The monomer–dimer gas on the PtS net

The infinite PtS net has sites A, B, C and D in each cell (r₁,r₂,r₃). The bonds are A–B, A–B(−1,0,0), A–D(0,0,−1), A–D(−1,0,−1), B–C, B–C(0,−1,0), C–D, C–D(0,1,0) and their translates, where a bare letter means cell 0. Dimers cover bonds, no two sharing a site, with activity z = 1. Bound the pressure p = lim (ln Z)/N per site.

Bounds are rounded outwards (lower ones down, upper ones up). Gaps and percentages come from the printed numbers.

By Heilmann–Lieb the matching polynomial's roots are real, with squares x ≤ 4(4 − 1) = 12. So p is the mean of g(x) = ½ ln(1 + x), whose derivatives alternate in sign. By Godsil, ⟨xᵏ⟩ counts closed walks of length 2k on the tree of self-avoiding paths.

From A or C, the paths of 1, 2, … steps number 4, 12, 36, 104, 304, and the closed walks of 2, 4, … steps 4, 4² + 4×3 = 28, 4³ + 2×4×12 + 4×3² + 36 = 232, then 2088 and 19744.
From B or D, the paths of 1, 2, … steps number 4, 12, 36, 104, 304, and the closed walks of 2, 4, … steps 4, 4² + 4×3 = 28, 4³ + 2×4×12 + 4×3² + 36 = 232, then 2088 and 19744.
With two rings of 4 bonds per cell, the mean first departs from that on the tree of all non-reversing paths at k = 4: 2092 − 8×2/4 = 2088.

For k = 0, 1, …, the moments mₖ = ⟨xᵏ⟩ begin 1, 4, 28, 232, 2088, 19744, 192976, 1931584. The means of (12 − x)xᵏ begin 8, 20, 104, 696, 5312, 43952.

A Gauss, Radau or Lobatto rule replaces the spectrum by a few weighted nodes with the same moments up to order K, fixing none, one or both ends of x's range as nodes. The others are the roots of a polynomial that is orthogonal under the weight which vanishes at those ends. The rule integrates a Hermite interpolant of g, whose remainder has one sign, so rules with a node at 0 give lower bounds and the others upper bounds.
K = 1: Lobatto gives (2/3) g(0) + (1/3) g(12), so p ≥ 0.427.
   Gauss gives g(4), so p ≤ 0.805.
K = 2: Radau gives (3/7) g(0) + (4/7) g(7), so p ≥ 0.594.
   Radau gives (16/19) g(5/2) + (3/19) g(12) ≈ 0.5275 + 0.2025, so p ≤ 0.730.
K = 3: Lobatto gives (9/26) g(0) + (125/221) g(26/5) + (3/34) g(12) ≈ 0 + 0.516 + 0.113, so p ≥ 0.629.
   Gauss, from the roots of x² − 10x + 12, gives 0.6387 g(5 − √13) + 0.3613 g(5 + √13) ≈ 0.279 + 0.409, so p ≤ 0.688.
K = 4: Radau, from the roots of 9x² − 116x + 290, gives (39/145) g(0) + 0.48205 g((58 − √754)/9) + 0.2490 g((58 + √754)/9) ≈ 0 + 0.3567 + 0.2927, so p ≥ 0.649.
   Radau, from the roots of 27x² − 218x + 194, gives 0.5497 g(1.018) + 0.39709 g(7.0557) + (39/733) g(12) ≈ 0.1930 + 0.4142 + 0.0682, so p ≤ 0.676.
K = 5: Lobatto, from the roots of 97x² − 1058x + 2126, gives (742/3189) g(0) + 0.439423 g(2.65641) + 0.2940 g(8.251) + (173/5097) g(12) ≈ 0 + 0.2849 + 0.3270 + 0.0435, so p ≥ 0.655.
   Gauss, from the roots of 39x³ − 618x² + 2410x − 1384, gives 0.45256 g(0.6916) + 0.3671 g(5.107) + 0.18038 g(10.05) ≈ 0.119 + 0.332 + 0.217, so p ≤ 0.668.
K = 6: Radau, from the roots of 173x³ − 3250x² + 17246x − 22528, gives (551/2816) g(0) + 0.3813 g(1.946) + 0.2877 g(6.425) + 0.13531 g(10.415) ≈ 0 + 0.2060 + 0.2884 + 0.1647, so p ≥ 0.6591.
   Radau, from the roots of 371x³ − 5116x² + 16766x − 7684, gives 0.4018 g(0.5455) + 0.3500 g(4.196) + 0.225665 g(9.04825) + 0.02251 g(12) ≈ 0.0875 + 0.2884 + 0.2603 + 0.0289, so p ≤ 0.6651.

Gaps are relative to the last row's midpoint, p ≈ 0.662, and some odd K are skipped.
K | p ≥ | p ≤ | gap/p
6 | 0.6591 | 0.6651 | 0.91%
7 | 0.6604 | 0.6634 | 0.45%
8 | 0.6612 | 0.6628 | 0.24%
10 | 0.66180 | 0.66219 | 0.059%
12 | 0.66194 | 0.66205 | 0.017%
14 | 0.661976 | 0.662005 | 0.0044%
16 | 0.6619863 | 0.6619942 | 0.0012%
These rules and 16 exact moments took 3 s. The Mayer series begins 2 − 7 + 116/3 − 261 ≈ −227.3, with growing terms. At K = 8, knowing only x ≤ 24 gives p ≤ 0.6632, and having no ceiling p ≤ 0.6634, which multiply the gap by 1.3 and 1.4.

The covered share of the sites is ρ = ⟨zx/(1 + zx)⟩. Its derivatives in x alternate too, and the rules without the top node are Padé approximants. These are the first few.
ρ ≤ 4z/(1 + 4z) = 0.8000
ρ ≥ 4z/(1 + 7z) = 0.5000
ρ ≤ (4z + 12z²)/(1 + 10z + 12z²) ≤ 0.6957
ρ ≥ (36z + 212z²)/(9 + 116z + 290z²) ≥ 0.5975
ρ ≤ (156z + 1380z² + 1384z³)/(39 + 618z + 2410z² + 1384z³) ≤ 0.6561
K = 16 gives 0.636022 ≤ ρ ≤ 0.636098. The Bethe approximation, which ignores rings, gives p ≈ 0.66136, and that lies 0.095% of p below the lower bound. As z → ∞, the upper rule for ½⟨ln x⟩ puts the entropy of close-packed dimers at most 0.3261 per site, where the Brègman–Kahn–Lovász bound ln(4!)/8 is 0.3973.